A one-dimensional cluster ABCD with contact forces

The real line holds one particle A of mass 1, one particle B of mass 1, one particle C of mass 1 and a fixed centre D. H = Σpᵢ²/2mᵢ + Σgᵢⱼδ(xᵢ − xⱼ) over six pairs (ħ = 1), where g(AB) = 1, g(AC) = −3, g(AD) = −3, g(BC) = −3, g(BD) = −2 and g(CD) = −4. Is ABCD stable, and where is the bottom E of its spectrum?

Decimal bounds, including those on the margin of stability, are rounded outwards (lower ones down, upper ones up). Percentages come from the printed bounds.

A pair of reduced mass μ has the cusp exp(−κ|x|), with κ = −μg: κ(AB) = −1 × 1/2 = −1/2, κ(AC) = 3 × 1/2 = 3/2, κ(AD) = 3 × 1 = 3, κ(BC) = 3 × 1/2 = 3/2, κ(BD) = 2 × 1 = 2 and κ(CD) = 4 × 1 = 4. So AC is bound at −½ × 3/2 × 3 = −9/4, AD is bound at −½ × 3 × 3 = −9/2, BC is bound at −½ × 3/2 × 3 = −9/4, BD is bound at −½ × 2 × 2 = −2 and CD is bound at −½ × 4 × 4 = −8.

Share each particle's kinetic energy equally among its attractive pairs (two for A, two for B, three for C), which then have reduced masses μ(AC) = 6/5, μ(AD) = 2, μ(BC) = 6/5, μ(BD) = 2 and μ(CD) = 3. Dropping the AB repulsion leaves E ≥ −Σμg²/2 = −239/5 = −47.8000.

Barta: E is at least the least Hψ/ψ of any positive ψ. The product ψ of the six cusps cancels every δ, and decays in each gap at the rate a = Σκ of the pairs spanning it. With vᵢ = −∂ᵢ ln ψ/mᵢ, the twelve orderings up to reflection have
ordering | a | v | Hψ/ψ = −Σ½mv² | probability
ABCD | 4, 8, 9 | −4, −4, −1, 0 | −33/2 | 49/916
ABDC | 4, 8, 7 | −4, −4, 0, 7 | −81/2 | 63/916
ACBD | 4, 8, 9 | −4, −4, −1, 0 | −33/2 | 49/916
ACDB | 4, 8, 3 | −4, −4, 0, 3 | −41/2 | 147/916
ADBC | 4, 7, 7 | −4, 0, 0, 7 | −65/2 | 18/229
ADCB | 4, 7, 3 | −4, 0, 4, 3 | −41/2 | 42/229
BACD | 3, 8, 9 | −3, −5, −1, 0 | −35/2 | 49/687
BADC | 3, 8, 7 | −3, −5, 0, 7 | −83/2 | 21/229
BCAD | 3, 7, 9 | −3, −4, −2, 0 | −29/2 | 56/687
BDAC | 3, 8, 7 | −3, 0, 1, 7 | −59/2 | 21/229
CABD | 7, 8, 9 | −7, −1, −1, 0 | −51/2 | 7/229
CBAD | 7, 7, 9 | −7, 0, −2, 0 | −53/2 | 8/229
The least value, in BADC, proves E ≥ −83/2 = −41.5000. The probabilities go as 1/Πa, and averaging gives E ≤ −11359/458 ≤ −24.8013.

The v need not be a gradient. Squaring ∂ᵢ + mᵢvᵢ proves E ≥ −max Σ½mv² whenever the separation speeds of two neighbours, before and after their exchange, add up to at least −2g: −2 for AB, 6 for AC, 6 for AD, 6 for BC, 4 for BD and 8 for CD. The centre D keeps v = 0. The optimum rounds to this, with v reversed and negated in mirror images.
ordering | v | Σ½mv²
ABCD | −4.71, −4.73, −2.7, 0 | 25.9235
ABDC | −3.34, −3.55, 0, 5.3 | 25.92405
ACBD | −5.32, −4.78, −0.81, 0 | 25.90345
ACDB | −5.14, −3.91, 0, 3.19 | 25.9419
ADBC | −3.48, 0, 0.45, 6.29 | 25.9385
ADCB | −4.13, 0, 4.09, 4.25 | 25.92375
BACD | −3.59, −5.57, −2.82, 0 | 25.9327
BADC | −2.53, −4.32, 0, 5.18 | 25.94785
BCAD | −4.7, −5.12, −1.87, 0 | 25.90065
BDAC | −2.72, 0, 1.68, 6.45 | 25.91165
CABD | −6.93, −1.47, −1.28, 0 | 25.9121
CBAD | −6.75, −0.33, −2.52, 0 | 26.0109
In ADCB, for instance, AD has 4.13 + 1.87 = 6 with DACB, DC has 4.09 + 3.91 = 8 with ACDB and CB has 0.16 + 5.84 = 6 with ADBC. Hence E ≥ −26.0109.

For an upper bound, let the rate in a gap depend freely on the two groups that it separates: a = 4.2 for A–BCD, 3.3 for B–ACD, 6.3 for C–ABD, 10 for D–ABC, 7.9 for AB–CD, 8.3 for AC–BD and 7.5 for AD–BC.
ordering | probability, rounded to sum to 1 | v | Σ½mv² | contacts Σga
ABCD | 0.0521 | −4.2, −3.7, −2.1, 0 | 17.87 | 4.2 − 23.7 − 40 = −59.5
ABDC | 0.0828 | −4.2, −3.7, 0, 6.3 | 35.51 | 4.2 − 15.8 − 25.2 = −36.8
ACBD | 0.0496 | −4.2, −4.1, −1.7, 0 | 18.67 | −12.6 − 24.9 − 20 = −57.5
ACDB | 0.1504 | −4.2, −4.1, 0, 3.3 | 22.67 | −12.6 − 33.2 − 6.6 = −52.4
ADBC | 0.0872 | −4.2, 0, 1.2, 6.3 | 29.39 | −12.6 − 15 − 18.9 = −46.5
ADCB | 0.1664 | −4.2, 0, 4.2, 3.3 | 23.09 | −12.6 − 30 − 9.9 = −52.5
BACD | 0.0664 | −3.3, −4.6, −2.1, 0 | 18.23 | 3.3 − 23.7 − 40 = −60.4
BADC | 0.1053 | −3.3, −4.6, 0, 6.3 | 35.87 | 3.3 − 23.7 − 25.2 = −45.6
BCAD | 0.0699 | −3.3, −4.2, −2.5, 0 | 17.39 | −9.9 − 22.5 − 30 = −62.4
BDAC | 0.1002 | −3.3, 0, 2, 6.3 | 27.29 | −6.6 − 24.9 − 18.9 = −50.4
CABD | 0.0331 | −6.3, −2, −1.7, 0 | 23.29 | −18.9 + 8.3 − 20 = −30.6
CBAD | 0.0366 | −6.3, −1.2, −2.5, 0 | 23.69 | −18.9 + 7.5 − 30 = −41.4
The unrounded entries give E ≤ −25.2378, and sums of 3, 8 and 24 such functions give −25.2908, −25.4276 and −25.4942 (1.2 s).

Against E ≤ −25.4942, relative gaps are 87% for shared kinetic energy, 63% for Barta and 1.7% for the unrounded v, whose bound is −25.9310 (30 ms). Dropping the AB repulsion lowers that to −27.706. Uncertified, the optimum's multipliers (and the trial state) give probability 0.151 (0.160) to ADCB, 0.140 (0.146) to ACDB and 0.132 (0.116) to BADC, the trial state's three likeliest orderings, while ⟨δ⟩ is 1.60 (1.67) for AB, 2.92 (2.81) for AC, 3.77 (3.80) for AD, 2.61 (2.47) for BC, 2.87 (2.93) for BD and 4.96 (4.87) for CD.

The same bound on the fragments gives thresholds of at least −19.3955 for B + ACD, at least −15.9543 for A + BCD, −8 for AB + CD, −27/4 for AD + BC, at least −5.5051 for C + ABD, −17/4 for AC + BD and at least −4.2122 for D + ABC. So ABCD is stable, by at least 6.0987, or about 24% of |E|.